Sturm sequences for a spin-1 condensate of 16 atoms

Three boson modes hold 16 atoms with n₊ = n₋, and H = Un₀n₊ + δn₊ + g(a₊†a₋†a₀² + h.c.). Enclose the two lowest levels E₀ and E₁ for
  (a) U = 1, δ = 4, g = 1
  (b) U = −2, δ = 2, g = 3
  (c) U = 3, δ = 4, g = 1

Bounds are rounded outwards (lower ones down, upper ones up), and square roots are rounded up. Percentages come from the rounded numbers as printed, and are rounded up.

(a) In the states with n₊ = k, for k = 0 to 8, H is tridiagonal, and the squared element from k to k + 1 is cₖ = g²(k + 1)²(16 − 2k)(15 − 2k). The diagonal is d = (0, 18, 32, 42, 48, 50, 48, 42, 32), and c = (240, 728, 1188, 1440, 1400, 1080, 588, 128). With √c ≤ (15.5, 27, 34.5, 38, 37.5, 32.9, 24.3, 11.4), Gershgorin gives E₀ ≥ −30.5. Gaussian elimination writes H − E as a sum of squares, weighted by the pivots q₀ = d₀ − E and qₖ₊₁ = dₖ₊₁ − E − cₖ/qₖ. By Sylvester's law of inertia, as many are negative as there are levels below E. They are exact fractions, shown rounded:
E | pivots (rounded) | levels below E
−24.1 | 24.10, 32.14, 33.45, 30.58, 25.02, 18.14, 12.56, 19.28, 49.46 | 0
−24 | 24.00, 32.00, 33.25, 30.27, 24.43, 16.69, 7.30, −14.59, 64.78 | 1
−10.7 | 10.70, 6.27, −73.41, 68.88, 37.80, 23.66, 13.05, 7.64, 25.95 | 1
−10.6 | 10.60, 5.96, −79.58, 67.53, 37.28, 23.04, 11.73, 2.47, −9.25 | 2
So −24.1 < E₀ < −24 and −10.7 < E₁ < −10.6. E₁ − E₀ is 13.4 to within 0.8%.

(b) The diagonal is d = (0, −26, −44, −54, −56, −50, −36, −14, 16), and c = (2160, 6552, 10692, 12960, 12600, 9720, 5292, 1152). With √c ≤ (46.5, 81, 103.5, 113.9, 112.3, 98.6, 72.8, 34), Gershgorin gives E₀ ≥ −282.2.
E | pivots (rounded) | levels below E
−246 | 246.00, 211.22, 170.98, 129.47, 89.90, 55.84, 35.93, 84.71, 248.40 | 0
−245 | 245.00, 210.18, 169.83, 128.04, 87.78, 51.46, 20.13, −31.87, 297.15 | 1
−170 | 170.00, 131.29, 76.10, −24.51, 642.87, 100.40, 37.19, 13.69, 101.88 | 1
−169 | 169.00, 130.22, 74.68, −28.16, 573.20, 97.02, 32.81, −6.28, 368.44 | 2
So −246 < E₀ < −245 and −170 < E₁ < −169. E₁ − E₀ is 76 to within 1.4%.

(c) The diagonal is d = (0, 46, 80, 102, 112, 110, 96, 70, 32), and c = (240, 728, 1188, 1440, 1400, 1080, 588, 128). With √c ≤ (15.5, 27, 34.5, 38, 37.5, 32.9, 24.3, 11.4), Gershgorin gives E₀ ≥ −15.5.
E | pivots (rounded) | levels below E
−6 | 6.00, 12.00, 25.33, 61.11, 94.43, 101.17, 91.33, 69.56, 36.16 | 0
−5 | 5.00, 3.00, −157.67, 114.53, 104.43, 101.59, 90.37, 68.49, 35.13 | 1
27 | −27.00, 27.89, 26.90, 30.83, 38.29, 46.44, 45.74, 30.15, 0.75 | 1
28 | −28.00, 26.57, 24.60, 25.71, 27.99, 31.99, 34.24, 24.83, −1.16 | 2
So −6 < E₀ < −5 and 27 < E₁ < 28. E₁ − E₀ is 33 to within 3.1%.